Weighted clusters for a compass–Heisenberg-type model on the hexagonal close-packed lattice, K = (1, 1), J = −0.2

Spins 1/2 with Pauli matrices σ = (X, Y, Z) sit on the infinite hexagonal close-packed lattice. Its 3D cell has two sites (A1, A2), and A1(1,0,0) is A1 shifted by (1,0,0) cells. Each cell's twelve bonds form two symmetry classes:
class 1, K₁ = 1: x-bonds A1–A1(1,0,0), A1–A1(0,1,0), A1–A1(1,1,0), A2–A2(1,0,0), A2–A2(0,1,0), A2–A2(1,1,0) (in a layer, making sheets)
class 2, K₂ = 1: y-bonds A1–A2(0,0,1), A1–A2(−1,0,1), A1–A2(0,1,1); z-bonds A1–A2, A1–A2(−1,0,0), A1–A2(0,1,0) (between layers, making a connected net)
H = Σ K σᵞᵢσᵞⱼ + J Σ σᵢ·σⱼ counts each bond once, with J = −0.2. Here γ is the bond's own axis. Bound the ground-state energy per site, e.

Bounds are rounded outwards (lower ones down, upper ones up). Gaps and percentages come from the printed numbers.

Let k₁, k₂ be the means of ⟨σᵞσᵞ⟩ over each class and c₁, c₂ those of ⟨σ·σ⟩ over each class. Then e = 3k₁ + 3k₂ − 0.6 c₁ − 0.6 c₂. A symmetry that permutes the bonds' axes permutes X, Y and Z with them, by a rotation that includes time reversal if the permutation is odd. One bond is diagonal in Bell states, with levels −0.4, −1.2, 0.8, 0.8. Term by term, e ≥ −6 × 1.2 = −7.2000.

Any state bounds e from above. These repeat a unit along the given cell vectors, perhaps with commuting or disjoint gates on top, so that interval arithmetic can evaluate them on the infinite lattice.
optimized unit | repeated by | e ≤
four unentangled spins | (1,0,0) (0,1,0) (0,0,2) | −2.1 + 10⁻⁶
four spins with 24 commuting gates exp(−iθSᶻSᶻ), one a bond, in local axes | (1,0,0) (0,1,0) (0,0,2) | −2.3185
one 8-site cluster | (1,2,0) (1,1,−2) (1,0,0) | −2.1845
one 8-site cluster joined by two 4-site gates | (1,2,0) (1,0,0) (0,0,2) | −2.2647

For Anderson's cluster bound, spread one cell's total couplings, 6 for k₁, 6 for k₂, −1.2 for c₁ and −1.2 for c₂, over the matching terms in a cluster, to make an operator W. Averaged over its symmetry copies, ⟨W⟩ = 2e in the ground state, so e ≥ λ/2 for its lowest eigenvalue λ. The weights can be tuned, and other terms added with weights that cancel over equivalent places, since neither changes that average. These are six of 50 clusters tried with tuned weights, each the best trade-off of bound and simplicity in its size range, except V, picked as a weaker contrast:
I, a class-1 triangle with two of its 23 neighbours: A1, A1(1,0,0), A1(0,−1,0), A2, A2(0,0,1)
II, a class-1 triangle with four of its 23 neighbours: A1, A1(1,0,0), A1(0,−1,0), A2, A2(0,0,1), A1(1,1,0), A1(1,−1,0)
III, a triangle with six of its 22 neighbours: A1, A2, A1(1,0,0), A1(0,−1,0), A2(0,0,1), A2(0,1,0), A2(1,1,0), A2(1,0,0), A2(−1,0,0)
IV, a class-1 triangle with eight of its 23 neighbours: A1, A1(1,0,0), A1(0,−1,0), A2, A2(0,0,1), A1(1,1,0), A1(1,−1,0), A2(1,0,0), A2(1,1,0), A2(1,0,1), A2(1,1,1)
V, a class-1 triangle with eight of its 23 neighbours: A1, A1(1,0,0), A1(0,−1,0), A2, A2(0,0,1), A1(−1,0,0), A1(0,1,0), A1(2,0,0), A1(0,−2,0), A1(2,1,0), A1(−1,−2,0)
VI, A1 with its twelve neighbours: A1, A1(1,0,0), A1(−1,0,0), A1(0,1,0), A1(0,−1,0), A1(1,1,0), A1(−1,−1,0), A2, A2(−1,0,0), A2(0,1,0), A2(0,0,1), A2(−1,0,1), A2(0,1,1)

The table has certified lower bounds on e, with the number of free weights in brackets. The gap is from a row's best bound to the best trial state's energy, relative to that energy's magnitude, 2.3185.
cluster | sites | bonds by class | equal weights | tuned weights | added pair terms | added four-site terms | gap | seconds
I | 5 | 3+6 | −3.3084 | none free | none free | none free | 43% | <0.1
II | 7 | 7+6 | −3.1422 | −3.0004 (8) | −3.0002 (13) | −3.0001 (71) | 29% | 0.7
III | 9 | 10+10 | −3.1139 | −2.9006 (20) | −2.8023 (54) | not run | 21% | 6
IV | 11 | 13+14 | −2.9772 | −2.7455 (16) | −2.6630 (40) | not run | 15% | 11
V | 11 | 12+6 | −3.3248 | −2.9383 (4) | −2.9381 (8) | not run | 27% | 1
VI | 13 | 18+18 | −2.8913 | −2.6349 (8) | −2.5425 (14) | not run | 9.7% | 25
On VI, tuned weights close 45% of the gap from −2.8913 and added pair terms 16%. The 9 sites of III beat the 11 of V by 0.1358.

Number the sites of V from 1 to 11. Each row's terms share its weight evenly.
for | terms | equal weight | mean in a ground state of that W | tuned weight
k₁ | 1–2, 1–3, 2–3 | 1.5 | −0.116 | 5
k₁ | 1–6, 1–7, 2–8, 2–10, 3–9, 3–11 | 3 | −0.042 | 1.16
k₁ | 6–7, 8–10, 9–11 | 1.5 | −0.884 | −0.16
k₂ | 1–4, 1–5, 2–4, 2–5, 3–4, 3–5 | 6 | −0.665 | 6
c₁ | 1–2, 1–3, 2–3 | −0.3 | 0.969 | 0.86
c₁ | 1–6, 1–7, 2–8, 2–10, 3–9, 3–11 | −0.6 | 0.526 | −2.62
c₁ | 6–7, 8–10, 9–11 | −0.3 | 1.000 | 0.56
c₂ | 1–4, 1–5, 2–4, 2–5, 3–4, 3–5 | −1.2 | 0.104 | −1.2
Equal weights let k₁ be −0.884 on 6–7 but −0.042 on the equivalent 1–6. Tuning gives these two terms the weights −0.053 and 0.19, and both means become −0.213 in a mixture of the tuned W's lowest states. With these rounded weights, interval Cholesky factorization proves W ≥ −5.8770, so e ≥ −2.9385. The table's −2.9383 comes from a separate certificate, with the weights tuned to seven decimals.

The best lower bound is the table's entry for VI with added pair terms, whose certificate isn't printed. So −2.5425 ≤ e ≤ −2.3185, which is 0.2185 to 0.4425 below the unentangled state's −2.1.
uncertified mean | optimum of cluster VI | best trial state | difference × coefficient in e
k₁ | −0.1149 | −0.0921 | 0.0684
k₂ | −0.5323 | −0.4884 | 0.1317
c₁ | 0.9687 | 0.9464 | 0.0134
c₂ | 0.0325 | 0.0151 | 0.0104
The last column adds up to 0.2239, which differs from cluster VI's gap of 0.2240 owing to rounding.

Retuning cluster IV, without added terms, at other values of J gives these bounds, beside its uncertified means:
J | e ≥ | k₁ | k₂ | c₁ | c₂
−0.8 | −4.6603 | −0.12 | −0.40 | 0.99 | 0.29
−0.6 | −3.9383 | −0.13 | −0.50 | 0.99 | 0.14
−0.4 | −3.2930 | −0.15 | −0.55 | 0.99 | 0.02
0 | −2.4054 | −0.17 | −0.63 | 0.91 | −0.62
0.2 | −2.4849 | −0.24 | −0.48 | 0.36 | −0.89
0.6 | −3.7232 | −0.27 | −0.25 | −0.59 | −0.62
Used as a trial state at another J, the original ground state has energy e + (3c₁ + 3c₂)(J + 0.2), which can't be below that row's bound. Since e ≤ −2.3185, J = 0.2 gives 3c₁ + 3c₂ ≥ (−2.4849 + 2.3185)/0.4 ≥ −0.416 and J = −0.8 gives 3c₁ + 3c₂ ≤ (−4.6603 + 2.3185)/(−0.6) ≤ 3.903.